Building the Kantorovich potential of six electrons on 12 sites of a honeycomb lattice

A finite lattice model has six electrons, at most one per site. Along two unit vectors at 60°, the sites are A (3,0), B (1,1), C (2,1), D (2,2), E (3,2), F (1,3), G (3,3), H (4,3), J (1,4), K (2,4), L (0,5), M (0,6):

     A
  B C
     D E
    F   G H
     J K
    L
     M

The Coulomb pair energy 120/r is rounded to w = 120, 69, 60, 45, 40, 35, 33, 28, 26, 23 at squared distances r² = 1, 3, 4, 7, 9, 12, 13, 19, 21, 27. The mean occupations are ρ = A 0.4, B 0.4, C 0.6, D 0.8, E 0.6, F 0.6, G 0.6, H 0.2, J 0.6, K 0.8, L 0.2, M 0.2. A plan is a mixture of configurations (lists of occupied sites) with these means, and V is the least mean repulsion of any plan. No quantum state with these occupations has less.

The pair energies are
   B   C   D   E   F   G   H   J   K   L   M
A 69 120  69  60  45  40  33  35  33  28  23
B    120  69  45  60  35  28  40  33  33  26
C        120  69  69  45  35  45  40  35  28
D            120 120  69  45  69  60  45  35
E                 69 120  69  60  69  40  33
F                     60  40 120  69  69  45
G                        120  69 120  45  40
H                             45  69  35  33
J                                120 120  69
K                                     69  60
L                                        120

Given any potential u on the sites, call a configuration's repulsion minus its sum of u its net energy. If c is the lowest of the 924 net energies, averaging gives V ≥ c + Σ u_i ρ_i. Start from u = 0. The lowest configuration is ABFHKM, so V ≥ c = 69 + 45 + 33 + 33 + 23 + 60 + 28 + 33 + 26 + 40 + 69 + 45 + 69 + 33 + 60 = 666.

If every lowest configuration has at most k electrons in a set S, but ρ(S) > k, raising u on S by δ gains δ(ρ(S) − k), until a fuller configuration ties. Each step scans many sets for an S with a large gain. It lists the configurations that are lowest, then one that ties with them soonest and its present net energy.
1. S = CDFGJK has ρ = 4 but gets 2 from ABFHKM. ACFHKM has 3 there, at 742, so δ = 76. Now u = (0, 0, 76, 76, 0, 76, 76, 0, 76, 76, 0, 0), c = 514, V ≥ 818.
2. S = DEFJKL has ρ = 3.6 but gets 2 from ABFHKM, ACFHKM. ADFHKM has 3 there, at 779 − 76 − 76 − 76 = 551, so δ = 37. Now u = (0, 0, 76, 113, 37, 113, 76, 0, 113, 113, 37, 0), c = 440, V ≥ 877.2.
3. S = DE has ρ = 1.4 but gets at most 1 from ABFHKM, ACFHKM, ADFHKM. BDEHJM has 2 there, at 786 − 113 − 37 − 113 = 523, so δ = 83. Now u = (0, 0, 76, 196, 120, 113, 76, 0, 113, 113, 37, 0), c = 357, V ≥ 910.4.
4. S = ABCDEFGHJK has ρ = 5.6 but gets 5 from ADFHKM, BDEHJM. ABDHJK has 6 there, at 817 − 196 − 113 − 113 = 395, so δ = 38. Now u = (38, 38, 114, 234, 158, 151, 114, 38, 151, 151, 37, 0), c = 167, V ≥ 933.2.
5. S = BCFGJKL has ρ = 3.8 but gets at most 3 from ABDHJK, ADFHKM, BDEHJM. BDFHKL has 4 there, at 844 − 38 − 234 − 151 − 38 − 151 − 37 = 195, so δ = 28. Now u = (38, 66, 142, 234, 158, 179, 142, 38, 179, 179, 65, 0), c = 83, V ≥ 955.6.
6. S = ACDEFGJ has ρ = 4.2 but gets at most 3 from ABDHJK, BDFHKL, CDFHKL. ABDGJK has 4 there, at 930 − 38 − 66 − 234 − 142 − 179 − 179 = 92, so δ = 9. Now u = (47, 66, 151, 243, 167, 188, 151, 38, 188, 179, 65, 0), c = 56, V ≥ 966.4.
7. S = EFGJ has ρ = 2.4 but gets at most 2 from ABDGJK, ABDHJK, CDFHKL. CEFGJM has 4 there, at 941 − 151 − 167 − 188 − 151 − 188 = 96, so δ = 40/2 = 20. Now u = (47, 66, 151, 243, 187, 208, 171, 38, 208, 179, 65, 0), c = 16, V ≥ 974.4.
8. S = ACDEGH has ρ = 3.2 but gets 3 from ABDGJK, CEFGJM. CDEHJK has 4 there, at 1035 − 151 − 243 − 187 − 38 − 208 − 179 = 29, so δ = 13. Now u = (60, 66, 164, 256, 200, 208, 184, 51, 208, 179, 65, 0), c = −23, V ≥ 977.
9. S = ADEFGHKM has ρ = 4.2 but gets 4 from ABDGJK, CDEHJK, CEFGJM. ADFGKL has 5 there, at 941 − 60 − 256 − 208 − 184 − 179 − 65 = −11, so δ = 12. Now u = (72, 66, 164, 268, 212, 220, 196, 63, 208, 191, 65, 12), c = −71, V ≥ 979.4.
10. S = ABCDEF has ρ = 3.4 but gets 3 from ABDGJK, ADFGKL, ADFGKM, CDEHJK, CDFGKM, CEFGJM. ABDEJK has 4 there, at 951 − 72 − 66 − 268 − 212 − 208 − 191 = −66, so δ = 5. Now u = (77, 71, 169, 273, 217, 225, 196, 63, 208, 191, 65, 12), c = −86, V ≥ 981.4.
11. S = BDEFGH has ρ = 3.2 but gets 3 from ABDEJK, ABDGJK, ADFGKL, ADFGKM, CDEHJK, CDFGKM, CEFGJM. ABDFGK has 4 there, at 951 − 77 − 71 − 273 − 225 − 196 − 191 = −82, so δ = 4. Now u = (77, 75, 169, 277, 221, 229, 200, 67, 208, 191, 65, 12), c = −98, V ≥ 982.2.
12. S = BCL has ρ = 1.2 but gets at most 1 from ABDEJK, ABDFGK, ABDGJK, ADFGKL, ADFGKM, BDEHJK, CDEHJK, CDFGKM, CEFGJM. CDFGKL has 2 there, at 1035 − 169 − 277 − 229 − 200 − 191 − 65 = −96, so δ = 2. Now u = (77, 77, 171, 277, 221, 229, 200, 67, 208, 191, 67, 12), c = −100, V ≥ 982.6.

The lowest configurations can now be mixed into ρ, and such a plan attains the bound:
probability | configuration | repulsion | sum of u
0.2 | ABDEJK | 951 | 1051
0.2 | ABDFGK | 951 | 1051
0.2 | CDEHJK | 1035 | 1135
0.2 | CDFGKL | 1035 | 1135
0.2 | CEFGJM | 941 | 1041
Hence V = 0.2·951 + 0.2·951 + 0.2·1035 + 0.2·1035 + 0.2·941 = 982.6, which is 150 below the mean field, Σ_{i<j} w_ij ρ_i ρ_j = 1132.6. Relative to that 150, the gap was 211% initially, 48% after step 3, 11% after step 6, 2.1% after step 9 and 0.27% after step 11.

Since c doesn't depend on ρ, the same u is a tangent bound for every other density:
charge moved | tangent bound | exact | an optimal plan
0.2 from G to K | 982.6 − 0.2·9 = 980.8 | 981 | 0.4 ABDEJK + 0.2 CDFGKL + 0.2 CDFGKM + 0.2 CEFHJK
0.2 from M to A | 982.6 + 0.2·65 = 995.6 | 999.6 | 0.2 ABDEJK + 0.2 ABDFGK + 0.2 ACEFGJ + 0.2 CDEHJK + 0.2 CDFGKL
0.4 from B to H | 982.6 − 0.4·10 = 978.6 | 985 | 0.4 CDEHJK + 0.2 ADFGHJ + 0.2 ADFGKM + 0.2 CEFGKL
0.4 from J to H | 982.6 − 0.4·141 = 926.2 | 941 | 0.2 ABDFGK + 0.2 ABDGHJ + 0.2 CDEFHK + 0.2 CDEHKL + 0.2 CEFGKM